The dipole moment μ_z of SbN from energy bounds alone

SbN has a bond of 1.82 Å, with z pointing from Sb to N. Ĥ is the Coulomb Hamiltonian of 10 electrons (20 more are frozen) in 9 orbitals: 5σ² 6σ² 7σ² 3π⁴ of Hartree–Fock (RHF) in def2-TZVP (whose core potential replaces a further 28 electrons, not counted in the labels), and the span of their 4 most occupied MP2 natural virtuals. Its rounded integrals define a finite-basis problem, not the continuum one. Energies are in mEh, with totals counted from E(RHF) = −293.619 Eh. The Fock levels are 5σ −1022, 6σ −622, 7σ −417, 3π −366, 4π 96, 8σ 374 and 9σ 844. Percentages are uncertified weights of vectors in excitations i → a of the RHF determinant (only the largest are listed).

ψ is the lowest of 1436 ¹A₁ states (in C₂v), and A is the dipole moment μ_z, Σqz over all charges q, about the centre of nuclear charge (in D). Operators are projected on these states. Enclose ⟨A⟩ in ψ from the concavity of the lowest energy of Ĥ + λA, using a sharp floor under the second level and these trial states, found anew at each λ in fixed orbitals: configuration interaction with at most a given number of unpaired electrons, the seniority. Bounds are rounded outwards. Widths are taken from the printed bounds; other table entries, intermediate steps and diagnostics use unrounded values.

As exceptions, the worked example's bounds on ⟨A⟩, its δ, each λ* and ratios quoted in the text come from the printed numbers. The Ritz bound U is rounded up, and Temple's L down.

Shell by shell, RHF gives 32.933 (frozen electrons) − 2×5.923 (5σ) − 2×1.197 (6σ) − 2×3.033 (7σ) − 4×4.270 (3π) ≈ −4.45. A's spectrum lies between A₋ = −45.3 and A₊ = 30. With ψ as a trial state, the lowest ¹A₁ level of Ĥ + λ(A + 4.5) obeys E₀(λ) ≤ E₀(0) + λ(⟨A⟩ + 4.5). So ⟨A⟩ is enclosed by a Ritz bound U ≥ E₀(0) and Temple's L = E − σ²/(β − E) ≤ E₀(±λ), where E and σ are a trial state's mean energy and spread. β is the second level (at λ = 0, 93% 3π → 4π) rounded down, and is proved by an untimed Cholesky factorization after lifting the lowest state. λ is in mEh per D.

Seniority 4 (1066 functions) has U = −172.4. At λ = 20, L = −193.80 − 90.908²/(36 + 193.80) ≈ −229.8, so ⟨A⟩ ≥ −4.5 + (−229.8 + 172.4)/20 ≈ −7.4. At λ = −20, L = −208.76 − 86.003²/(−30 + 208.76) ≈ −250.2, so ⟨A⟩ ≤ −4.5 + (−172.4 + 250.2)/20 ≈ −0.6.
λ | E | σ | β | L | ⟨A⟩
−50 | −380.1 | 134 | −266 | −536.6 | ≤ 2.8
−20 | −208.8 | 86.0 | −30 | −250.2 | ≤ −0.6
−10 | −183.3 | 74.3 | 13 | −211.4 | ≤ −0.6
−5 | −176.1 | 70.7 | 27 | −200.8 | ≤ 1.2
0 | −172.4 | 69.6 | 38 | −195.5 | –
5 | −172.4 | 71.3 | 43 | −196.0 | ≥ −9.3
10 | −175.9 | 75.6 | 45 | −201.9 | ≥ −7.5
20 | −193.8 | 90.9 | 36 | −229.8 | ≥ −7.4
50 | −335.3 | 159 | −76 | −433.0 | ≥ −9.8

Summed over excited states, the uncertified curvature −E₀″(0) is χ = 2×2.01²/330 (56% 3π → 4π) + 2×3.22²/568 (44% 7σ 3π → 4π 8σ) + 2×4.08²/583 (32% 7σ 3π → 4π 8σ) + 2×2.72²/618 (30% 3π² → 4π²) + … ≈ 0.156. If the uncertainty δ = U − L(0) = 23.1 and χ stayed constant, ±λ would give a width of 2δ/λ + χλ, which is least, 5.4, at λ* = √(46.2/0.156) ≈ 17. Of the actual 6.8, rounding aside, about 51% comes from the errors of L, 46% from curvature and the rest from the error of U.

For each trial space, trying round λ in a range set by λ*, the excitation gap and A's spread, and with the width in units of 0.310, the distance from RHF's −4.452 to the uncertified true −4.142:
trial | dimension | ms each | δ | λ* | best λ tried | lower | upper | width
RHF | 1 | <0.1 | 7200 | 300 | 20, −5 | A₋ | A₊ | 240
seniority 0 | 126 | 0.7 | 810 | 100 | ±20 | A₋ | A₊ | 240
seniority 2 | 546 | 14 | 530 | 82 | ±50 | −18 | 20 | 120
seniority 4 | 1066 | 120 | 23 | 17 | ±20 | −7.4 | −0.6 | 22
seniority 6 | 1366 | 240 | 7.9 | 10 | ±10 | −5.8 | −2.5 | 11

From seniority 4 to seniority 6, δ shrinks 2.9-fold and the width 2.1-fold. Every interval contains the RHF value, −4.45, so the direction of the correlation shift is not decided. ⟨A⟩ is negative, as seniority 4 is the first to prove, so that the N end is the negative one. Of the uncertified shift, 0.310, changes of occupation (chiefly 5σ −0.016, 7σ −0.040, 3π −0.230, 4π +0.242 and 8σ +0.047) supply 0.361. The other −0.051 is off-diagonal, A_pq times the density matrix, with its largest terms from 3π–4π (4×3.85×(−0.0122) ≈ −0.19), 7σ–8σ (2×3.66×0.0128 ≈ 0.094) and 6σ–7σ (2×5.41×0.00820 ≈ 0.089).

Varying Sb–N, with new orbitals but λ kept near its best value above, seniority 6 gives:
Sb–N | RHF value | β − U | δ | λ | lower | upper
1.60 Å | −4.09 | 274 | 6.2 | ±10 | −5.1 | −2.6
1.82 Å | −4.45 | 212 | 7.9 | ±10 | −5.8 | −2.5
2.10 Å | −4.69 | 158 | 11 | ±10 | −6.4 | −2.0
2.50 Å | −4.23 | 118 | 14 | ±10 | −6.9 | −1.3
2.90 Å | −2.45 | 94 | 11 | 10, −5 | −8.3 | −2.6